³¹P in the s1/2–d3/2 shell model with pairing and quadrupole forces

³¹P is modelled as one proton and two neutrons outside an inert ²⁸Si core, in the finite basis of the orbits 1s1/2 and 0d3/2 at ε = 0 and 1.3 MeV. They interact only through isovector pairing of time-reversed states, with G = 0.4 MeV (so that a J = 0 pair in one orbit gains (j + ½)G), and the force −0.12 MeV·(r₁r₂/b²)² P₂(cos θ₁₂) between distinct nucleons, for oscillator orbitals of length b. Bound the ground-state energy E, the lowest of 21 levels.

After allowing for any numerical error, bounds are rounded outwards (lower ones down, upper ones up). Gaps come from the printed numbers, and each set of other percentages is rounded to sum to 100%, counting any unlisted rest.

Diagonal elements of the interaction V, in MeV:
s1/2–s1/2, J = 0, 1: −0.40, 0
s1/2–d3/2, J = 1, 2: −0.24, −0.05 (T = 0) and 0.24, 0.05 (T = 1)
d3/2–d3/2, J = 0…3: −1.09, −0.06, 0.18, −0.06
Between J = 0 pairs in s1/2, d3/2, V ≈ [−0.40, −0.91; −0.91, −1.09].

Average over all determinants of protons (s1/2)¹, neutrons (s1/2)². Pair counts times means of the unrounded V, isospin 0 then 1, are 1.5·0 + 1.5·(−0.400) for s1/2–s1/2. With Σε = 0, this centroid, which E can't exceed, is about −0.60.

H is the sum over 3 pairs of V + (ε₁ + ε₂)/2, whose lowest eigenvalues, with their (J, T), are at least −1.052 (0, 1), −0.023 (1, 0), 0.299 (1, 0) and 0.601 (2, 0). So E ≥ 3·(−1.052) ≥ −3.16.

Minimizing ⟨H⟩ over two-body density matrices that obey necessary conditions gives a lower bound. Coupled to good angular momentum, the matrix has 15 entries, with ⟨T²⟩ ≥ 3/4. D, Q and G require ⟨O†O⟩ ≥ 0 for O = aa, a†a† and a†a, and T1 and T2 require ⟨O†O + OO†⟩ ≥ 0 for a†a†a† and a†a†a, in blocks labelled by the rank and isospin of O. Where a row's optimum clearly violates a block not yet imposed, one is named.
conditions | blocks, largest size | E ≥ | gap | violated eigenvalue | time
D | 6, 3 | −3.16 | 119% | G(1, 0): −0.49 | 10 ms
DQ | 12, 3 | −3.16 | 119% | G(1, 0): −0.49 | 20 ms
DG | 14, 4 | −1.48 | 22% | T1(5/2, 1/2): −0.013 | 20 ms
DQG | 20, 4 | −1.48 | 22% | T1(5/2, 1/2): −0.013 | 20 ms
+T1 | 27, 5 | −1.48 | 22% | T2(3/2, 1/2): −0.0094 | 40 ms
+T2 | 36, 17 | −1.44 | 19% | – | 90 ms
From above, Hartree–Fock (30 ms) gives −0.59 and diagonalization (21 states, 4 ms) gives −1.11. So −1.44 ≤ E ≤ −1.11 MeV, with the lower bound from the +T2 row, whose own certificate isn't printed. Gaps to that upper bound are shares of 1.72 MeV, the depth of V's lowest eigenvalue.

In the trial state, the DQG certificate's squares make up its gap of 0.37 MeV (G 87%, D 13%). Of its 8 G blocks, these matter most. Listed, from unrounded values, are the lowest eigenvalue at the DQ optimum, the MeV lost if the block is dropped, its squares' value in the trial state, and the main transitions in its leading square.
block | eigenvalue | loss | value | transitions
(1, 0) | −0.49 | 0.62 | 0.24 | 81% d3/2→d3/2, 10% s1/2→s1/2, 8% d3/2→s1/2
(2, 0) | −0.22 | 0.13 | 0.06 | 88% d3/2→s1/2, 12% s1/2→d3/2
(3, 0) | −0.13 | 0.021 | 0.01 | 100% d3/2→d3/2

The orbits' occupations (uncertified), and the number of pairs in the fullest J = 0 isotriplet, with I the total spin:
optimum | s1/2 | d3/2 | pairs | ⟨I²⟩
DQ | 1.98 | 1.02 | 3.00 | −5.3
DQG | 2.47 | 0.53 | 1.77 | 0.05
+T1 | 2.41 | 0.59 | 1.76 | 0.1
+T2 | 2.41 | 0.59 | 1.76 | 0.02
Hartree–Fock | 3.00 | 0 | 1.50 | 0.8
diagonalization | 2.65 | 0.35 | 1.41 | 0.8
The +T2 optimum is still no state, as an odd number of nucleons has ⟨I²⟩ ≥ 3/4.

Neighbouring nuclei, with the same H, have these two lower bounds and upper bound:
nucleus | DQG | +T2, proton number fixed exactly | E ≤
³⁰P | −0.77 | −0.77 | −0.76
³¹P | −1.48 | −1.15 | −1.11
³²P | −1.12 | 0.40 | 0.59
³³P | 0.17 | 1.06 | 1.08
For ³¹P itself, fixing the proton number sharpens the result to E ≥ −1.15 MeV. Removing a neutron from ³¹P changes E by 0.34 to 0.39 MeV. E(³⁰P) + E(³²P) − 2E(³¹P) is between 1.85 and 2.13, so ³¹P lies below its neighbours' mean.